Casimir inequalities for a spin-(½, 5/2, ½, ½) Heisenberg strip with four sites, one pentagon and one hexagon per cell

Each cell n ∈ ℤ has spins aₙ, bₙ, cₙ and dₙ of lengths ½, 5/2, ½ and ½ (ħ = 1), and

H = Σₙ [aₙ·bₙ + aₙ·dₙ + bₙ·bₙ₊₁ + cₙ·aₙ₊₁ + cₙ·cₙ₊₁ + dₙ·cₙ₊₁].

Bound the ground-state energy per cell, e, in exact rationals by adding angular momenta.

Bounds are rounded outwards (lower ones down, upper ones up), but a fraction's decimal after ≈ is rounded to the nearest. The gap and percentages come from the printed bounds, and the one after “at most” is rounded up.

Averaged over n, let x = ⟨aₙ·bₙ⟩, y = ⟨aₙ·dₙ⟩, z = ⟨bₙ·bₙ₊₁⟩, u = ⟨cₙ·aₙ₊₁⟩, v = ⟨cₙ·cₙ₊₁⟩ and w = ⟨dₙ·cₙ₊₁⟩, so that e = x + y + z + u + v + w. A block here is two groups of spins, with one coupling inside each and one between them. The pairs in a group of total length A add up to [A(A + 1) − Σs(s + 1)]/2, and groups of lengths A ≥ B have a scalar product in [−B(A + 1), AB]. A block's lowest level is a linear inequality on the means, and a linear program combines these.

Single bonds give x ≥ −7/4, y ≥ −3/4, z ≥ −35/4, u ≥ −3/4, v ≥ −3/4 and w ≥ −3/4, so e ≥ −7/4 − 3/4 − 35/4 − 3/4 − 3/4 − 3/4 = −27/2 = −13.5.

Blocks of three spins:
- a₁·(b₁ + d₁) ≥ −½×(3 + 1), so x + y ≥ −2 (the last optimum had −5/2).
- a₂·(c₁ + b₂) ≥ −½×(3 + 1), so x + u ≥ −2 (was −5/2).
- a₂·(c₁ + d₂) ≥ −½×(1 + 1), so y + u ≥ −1 (was −3/2).
- b₂·(b₁ + b₃) ≥ −5/2×(5 + 1), so z ≥ −15/2 (was −35/4).
- c₂·(c₁ + d₁) ≥ −½×(1 + 1), so v + w ≥ −1 (was −3/2).
Then e = (1/2)(x + y) + (1/2)(x + u) + (1/2)(y + u) + z + (v + w) ≥ −1 − 1 − 1/2 − 15/2 − 1 = −11. An optimal point is x = −3/2, y = −1/2, z = −15/2, u = −1/2, v = −1/2, w = −1/2.

Blocks of up to four spins:
- a₂·(c₁ + b₂ + d₂) ≥ −½×(7/2 + 1), so x + y + u ≥ −9/4 (was −5/2).
- b₂·(b₁ + a₂ + b₃) ≥ −5/2×(11/2 + 1), so x + 2z ≥ −65/4 (was −33/2).
- d₁·(a₁ + c₂) ≥ −½×(1 + 1), so y + w ≥ −1.
- c₂·(c₁ + d₁ + a₃) ≥ −½×(3/2 + 1), so u + v + w ≥ −5/4 (was −3/2).
- c₂·(c₁ + d₁ + c₃) ≥ −½×(3/2 + 1), so 2v + w ≥ −5/4 (was −3/2).
Then e = (1/2)(x + y + u) + (1/2)(x + 2z) + (1/6)(y + u) + (1/3)(y + w) + (1/3)(u + v + w) + (1/3)(2v + w) ≥ −9/8 − 65/8 − 1/6 − 1/3 − 5/12 − 5/12 = −127/12 ≈ −10.5833. An optimal point is x = −5/4, y = −7/12, z = −15/2, u = −5/12, v = −5/12, w = −5/12.

Blocks of five spins:
- c₂·(c₁ + d₁ + a₃ + c₃) ≥ −½×(2 + 1), so u + 2v + w ≥ −3/2 (was −5/3).
Then e = (1/2)(x + y + u) + (1/2)(x + 2z) + (1/2)(y + w) + (1/2)(u + 2v + w) ≥ −9/8 − 65/8 − 1/2 − 3/4 = −21/2 = −10.5. An optimal point is x = −5/4, y = −3/4, z = −15/2, u = −1/4, v = −1/2, w = −1/4. Such blocks of six gain nothing in x, y, z, u, v and w alone.

Bring in the uncoupled p = ⟨bₙ·aₙ₊₁⟩, q = ⟨aₙ·bₙ₊₁⟩, r = ⟨aₙ·cₙ₊₁⟩ and t = ⟨aₙ·aₙ₊₂⟩, which must cancel in the end:
- With a₂ + b₂ of length 2 or 3, (b₁ + b₃)·(a₂ + b₂) + 2 a₂·b₂ is at least −12 − 7/2 = −31/2 or −18 + 5/2 = −31/2, so 2x + 2z + p + q ≥ −31/2.
- (a₁ + d₁ + c₂)² ≥ 3/4 (spin ½ or more) puts its three pairs' sum at or above (3/4 − 3×3/4)/2, so y + w + r ≥ −3/4.
- c₂·(c₁ + a₃ + c₃) ≥ −½×(3/2 + 1), so u + 2v ≥ −5/4.
- With c₂ + a₃ of length 0 or 1, −2 a₁·(c₂ + a₃) + c₂·a₃ is at least 0 − 3/4 = −3/4 or −1 + 1/4 = −3/4, so u − 2r − 2t ≥ −3/4.
- c₂·(c₁ + c₃) ≥ −½×(1 + 1), so v ≥ −1/2.
- With a₁ + a₃ of length 0 or 1, −2 b₂·(a₁ + a₃) + 5 a₁·a₃ is at least 0 − 15/4 = −15/4 or −5 + 5/4 = −15/4, so −2p − 2q + 5t ≥ −15/4.
Then e = (1/6)(x + y + u) + (1/6)(x + 2z) + (1/3)(2x + 2z + p + q) + (5/6)(y + w + r) + (1/4)(u + 2v) + (1/6)(u + 2v + w) + (5/12)(u − 2r − 2t) + (1/6)v + (1/6)(−2p − 2q + 5t) ≥ −3/8 − 65/24 − 31/6 − 5/8 − 5/16 − 1/4 − 5/16 − 1/12 − 5/8 = −251/24 ≈ −10.4583. An optimal point is x = −4/3, y = −2/3, z = −179/24, u = −1/4, v = −1/2, w = −1/4, p = 5/6, q = 5/4, r = 1/6, t = 1/12.

All two-group blocks of up to six among nine consecutive spins (ordered a₁, b₁, c₁, d₁, a₂, …), with 32 unknowns, give e ≥ −10.1773 from 28 inequalities, a separate certificate that is not printed. The uncoupled p, q, r and t were picked with hindsight, by trying subsets of the means in this program's certificate.

From above, take products of blocks in which two groups at full length are coupled to their least total spin. The projection theorem gives the moments, and a bond between blocks has their product. Periods of 1 and 2 cells were searched.
- Single spins, repeated every two cells: point a₁, c₁, b₂, d₂ up and b₁, d₁, a₂, c₂ down. Then x = −5/4, y = −1/4, z = −25/4, u = −1/4, v = −1/4 and w = 1/4, so e ≤ −8.
- Pairs, repeated every two cells: couple d₁ with c₂ to a singlet, so that ⟨d₁·c₂⟩ = −3/4; likewise d₂ with c₃; point a₁, b₂ up and b₁, a₂ down. Then x = −5/4, y = 0, z = −25/4, u = 0, v = 0 and w = −3/4, so e ≤ −33/4 = −8.25.
- Up to five spins: nothing lower was found.

Numerically, locally translation-invariant density matrices on 9 spins certify e ≥ −10.946 (2 s for the best cluster tried), and a matrix-product state of bond dimension 32 certifies e ≤ −9.513 (2 s). The gap between the rational bounds −10.1773 (from all two-group blocks) and −33/4 is 1.93, about 20% of |e| ≈ 9.513. By the numerical bounds, the rational lower bound's own error is at most 35% of that gap.

The matrix-product state has x = −1.5023, y = −0.2215, z = −6.9872, u = −0.0052, v = −0.2741, w = −0.5227, p = 1.1394, q = 1.1396, r = 0.0915 and t = 0.1898 (uncertified). Its excess over −251/24, which includes its own error, is the sum of each inequality's slack times its multiplier:

inequality | slack | multiplier | product
x + y + u ≥ −9/4 | 0.5210 | 1/6 | 0.0868
x + 2z ≥ −65/4 | 0.7733 | 1/6 | 0.1289
2x + 2z + p + q ≥ −31/2 | 0.8000 | 1/3 | 0.2667
y + w + r ≥ −3/4 | 0.0973 | 5/6 | 0.0811
u + 2v ≥ −5/4 | 0.6966 | 1/4 | 0.1742
u + 2v + w ≥ −3/2 | 0.4239 | 1/6 | 0.0707
u − 2r − 2t ≥ −3/4 | 0.1822 | 5/12 | 0.0759
v ≥ −1/2 | 0.2259 | 1/6 | 0.0377
−2p − 2q + 5t ≥ −15/4 | 0.1410 | 1/6 | 0.0235

These products, from the rounded means, add up to 0.9455.

With coupling J on the w bonds, e = x + y + z + u + v + Jw. Leaving out the uncoupled pairs, the inequalities above give:

J | optimal x, y, z, u, v, w | e ≥
0 to 1 | −5/4, −3/4, −15/2, −1/4, −1/2, −1/4 | −41/4 − (1/4)J
1 to 4 | −7/4, −1/4, −29/4, −1/4, −1/4, −3/4 | −39/4 − (3/4)J